Moment hierarchy for the spin-2 Heisenberg model on a bond-depleted simple cubic lattice, J = (1, 1, 1)

Spins 2 sit on an infinite simple cubic lattice with 1/3 of its bonds removed. Its 3D cell has four sites (A1, A2, B1, B2), and B1(−1,0,1) is B1 shifted by (−1,0,1) cells. Each cell's eight bonds form three symmetry classes:
class 1, J₁ = 1: A1–B1, A1–B1(−1,0,1), A2–B2, A2–B2(1,0,−1) (making chains)
class 2, J₂ = 1: A1–B2(0,1,0), A2–B1 (making dimers)
class 3, J₃ = 1: A1–A2(−1,0,0), A1–A2(−1,1,0) (making chains)
H = Σ J Sᵢ·Sⱼ counts each bond once, with ħ = 1. Bound the ground-state energy per site, e.

Bounds and proved ranges are rounded outwards (lower ends down, upper ends up), and a tiny safety margin can shift even round values. Gaps and percentages come from the printed numbers.

Let c₁, c₂, c₃ be the means of ⟨S·S⟩ over each class. Then e = c₁ + 0.5 c₂ + 0.5 c₃. Squares give a first bound. Their four-spin terms cancel by S×S = iS, and an unbonded pair is given its extreme S·S.
Let S be A1's spin, and L₁ the sum over B1, B1(−1,0,1), L₂ the spin of B2(0,1,0) and L₃ the sum over A2(−1,0,0), A2(−1,1,0). For U = −8.82 S − 2L₁ − 2L₂ − 0.97 L₃ + iS×(L₁ + L₂ + 0.48 L₃) and V = 17.64 + S·(L₁ + L₂ + 0.48 L₃),
  0 ≤ U†·U + V² = 777.924 + 83.2 S·L₁ + 83.2 S·L₂ + 41.3508 S·L₃ + 10L₁² + 20L₁·L₂ + 9.64 L₁·L₃ + 10L₂² + 9.64 L₂·L₃ + 2.3233 L₃².
On average S·L₁ = 2c₁, S·L₂ = c₂, S·L₃ = 2c₃, L₁² ≤ 20, L₁·L₂ ≤ 8, L₁·L₃ ≤ 16, L₂² = 6, L₂·L₃ ≤ 8 and L₃² ≤ 20, so 166.4 c₁ + 83.2 c₂ + 82.7016 c₃ ≥ −1475.75.
Multiplying by 0.00601 gives e ≥ −8.86926 + R, with the remainder R = −0.00007 c₁ − 0.00004 c₂ + 0.00297 c₃ (rounded away from zero). Since c₁ ≤ 4, c₂ ≤ 4 and c₃ ≥ −6, R ≥ −0.01826. So e ≥ −8.8876.

Any state bounds e from above. These repeat a unit along the given cell vectors, perhaps with commuting or disjoint gates on top, so that interval arithmetic can evaluate them on the infinite lattice.
optimized unit | repeated by | e ≤
eight unentangled spins | (1,0,1) (1,0,−1) (0,1,0) | −8 + 10⁻⁶
eight spins with 16 commuting gates exp(−iθSᶻSᶻ), one a bond, in local axes | (1,0,1) (1,0,−1) (0,1,0) | −8.4894
two 6-site and one 4-site cluster | (1,1,1) (1,1,−1) (1,−1,−1) | −8.2293
two 6-site and one 4-site cluster joined by eight 2-site gates | (1,1,−1) (1,0,1) (1,−1,−1) | −8.3750

The matrix ⟨P†Q⟩ over any list of operators is positive semidefinite in every state. A ground state averaged over symmetries keeps its energy, so entries can be equated under translations and 4 point operations, and many vanish or coincide by spin symmetries and time reversal. Optimizing over the remaining entries, or moments, is a semidefinite program, whose dual certificate is verified in interval arithmetic. Lists are centred on A1 and B1, with 1 included, and reach is the sum of an operator's sites' distances from the centre, in bonds. For example, with A1, B1, B2(0,1,0) as sites 0 to 2, the matrix's real part, summed over components, includes
P \ Q | S₀ | S₁ | S₂ | iS₀×S₁ | iS₀×S₂
S₀ | 6 | c₁ | c₂ | −c₁ | −c₂
S₁ | c₁ | 6 | ⟨S₁·S₂⟩ | c₁ | 0
S₂ | c₂ | ⟨S₁·S₂⟩ | 6 | 0 | c₂
iS₀×S₁ | −c₁ | c₁ | 0 | 36 − c₁ − ⟨(S₀·S₁)²⟩ | 6⟨S₁·S₂⟩ − Re⟨(S₀·S₁)(S₀·S₂)⟩
iS₀×S₂ | −c₂ | 0 | c₂ | 6⟨S₁·S₂⟩ − Re⟨(S₀·S₁)(S₀·S₂)⟩ | 36 − c₂ − ⟨(S₀·S₂)²⟩

rung | operators added (how many at each centre) | moments | e ≥ | relative gap to −8.4894 | uncertified c₁, c₂, c₃ | seconds
1 | Sᵢ to reach 1 (6+4) | 12 | −12.0001 | 41% | −6.00, −6.00, −6.00 | <0.1
2 | Sᵢ to reach 2 (20+16) | 59 | −12.0001 | 41% | −6.00, −6.00, −6.00 | <0.1
3 | Sᵢ·Sⱼ on bonds to reach 3 (19+15) | 153 | −12.0001 | 41% | −6.00, −6.00, −6.00 | <0.1
4 | Sᵢ×Sⱼ on bonds to reach 3 (19+15) | 317 | −8.8201 | 3.9% | −4.47, −4.46, −4.24 | <0.1
5 | rank-2 SᵢSⱼ on bonds to reach 3 (19+15) | 317 | −8.8201 | 3.9% | −4.47, −4.46, −4.24 | <0.1
6 | products of spins two steps apart to reach 2 (72+45) | 1158 | −8.6537 | 1.9% | −4.38, −4.39, −4.15 | 0.6
7 | three-spin products to reach 2 (40+12) | 1241 | −8.6490 | 1.9% | −4.38, −4.38, −4.15 | 0.9
8 | Sᵢ to reach 4 (105+91); Sᵢ×Sⱼ on bonds to reach 5 (63+51) | 4296 | −8.6064 | 1.4% | −4.36, −4.36, −4.14 | 21
Rank 2 is the symmetric traceless part of the tensor product, and pairs two steps apart get all three products. Three-spin products live on connected triples, as Sᵢ(Sⱼ·Sₖ) and Sᵢ·(Sⱼ×Sₖ). The levels of a two-arm star require 2c₁ ≥ −10, but rungs 1, 2 and 3 have −12.00, −12.00 and −12.00. Rung 4 has −8.94.

Starting from rung 7's −8.6490, each group of operators is either dropped or extended by one shell, and the extensions' gains were used to choose rung 8:
operators | e ≥ if dropped | next reach (how many) | moments | e ≥ if extended
Sᵢ | −8.8321 | 3 (50+44) | 1603 | −8.6368
Sᵢ·Sⱼ on bonds | −8.6673 | 5 (63+51) | 1957 | −8.6483
Sᵢ×Sⱼ on bonds | −8.7355 | 5 (63+51) | 2661 | −8.6416
rank-2 SᵢSⱼ on bonds | −8.6490 | not run | – | –
products of spins two steps apart | −8.7274 | not run | – | –
three-spin products | −8.6537 | 3 (96+60) | 2003 | −8.6381
Dropping Sᵢ costs most, 0.1831 or 115% of that rung's gap. Of the extensions that were run, that of Sᵢ gains most, 0.0122 or 7.6% of that rung's gap. Adding Sᵢ×Sⱼ on bonds gained 3.18 at first, but only 0.0865 of that is lost by dropping them now.

Rung 8 raises the −8.8876 worked out above to −8.6064, with a separate certificate that isn't printed. So −8.6064 ≤ e ≤ −8.4894, which is 0.4894 to 0.6064 below the unentangled state's −8. Quantum Monte Carlo on 1152 sites at temperature 1/20 gives an uncertified −8.5598 ± 0.0010, 40% of the way from the lower bound to the upper. Minimizing and maximizing a mean under rung 7 and e ≤ −8.4894 bounds it too.
symmetry-averaged mean | rung 8, uncertified | best trial state | proved range
c₁ | −4.356 | −4.283 | −4.633 to −3.986
c₂ | −4.356 | −4.283 | −4.882 to −3.716
c₃ | −4.144 | −4.130 | −4.518 to −3.537
S·S on A1–A2 (2 steps) | 3.736 | not run | 3.052 to 3.987
S·S on A1–A1(0,1,0) (2 steps) | 3.693 | not run | 2.723 to 3.994
S·S on A1–B2 (3 steps) | −3.776 | not run | −4.468 to −2.807
S·S on A1–A1(1,0,0) (3 steps) | −3.676 | not run | not run
S·S on A1–B1(0,0,1) (4 steps) | 3.726 | not run | not run

At other values of J₂, rung 7 and a state with commuting gates, its repeating unit and angles chosen afresh for each row, give these bounds, beside the rung's uncertified means:
J₂ | e ≥ | e ≤ | relative gap | c₁ | c₂ | c₃ | S·S on A1–A2
0.25 | −7.0975 | −6.9515 | 2.1% | −4.52 | −3.82 | −4.19 | 3.59
0.5 | −7.5907 | −7.4472 | 1.9% | −4.48 | −4.06 | −4.19 | 3.70
0.75 | −8.1098 | −7.9607 | 1.9% | −4.43 | −4.24 | −4.18 | 3.76
1.25 | −9.2045 | −9.0308 | 1.9% | −4.33 | −4.50 | −4.12 | 3.78
1.5 | −9.7735 | −9.5832 | 2.0% | −4.28 | −4.60 | −4.08 | 3.78
2 | −10.9443 | −10.7149 | 2.1% | −4.18 | −4.76 | −4.00 | 3.75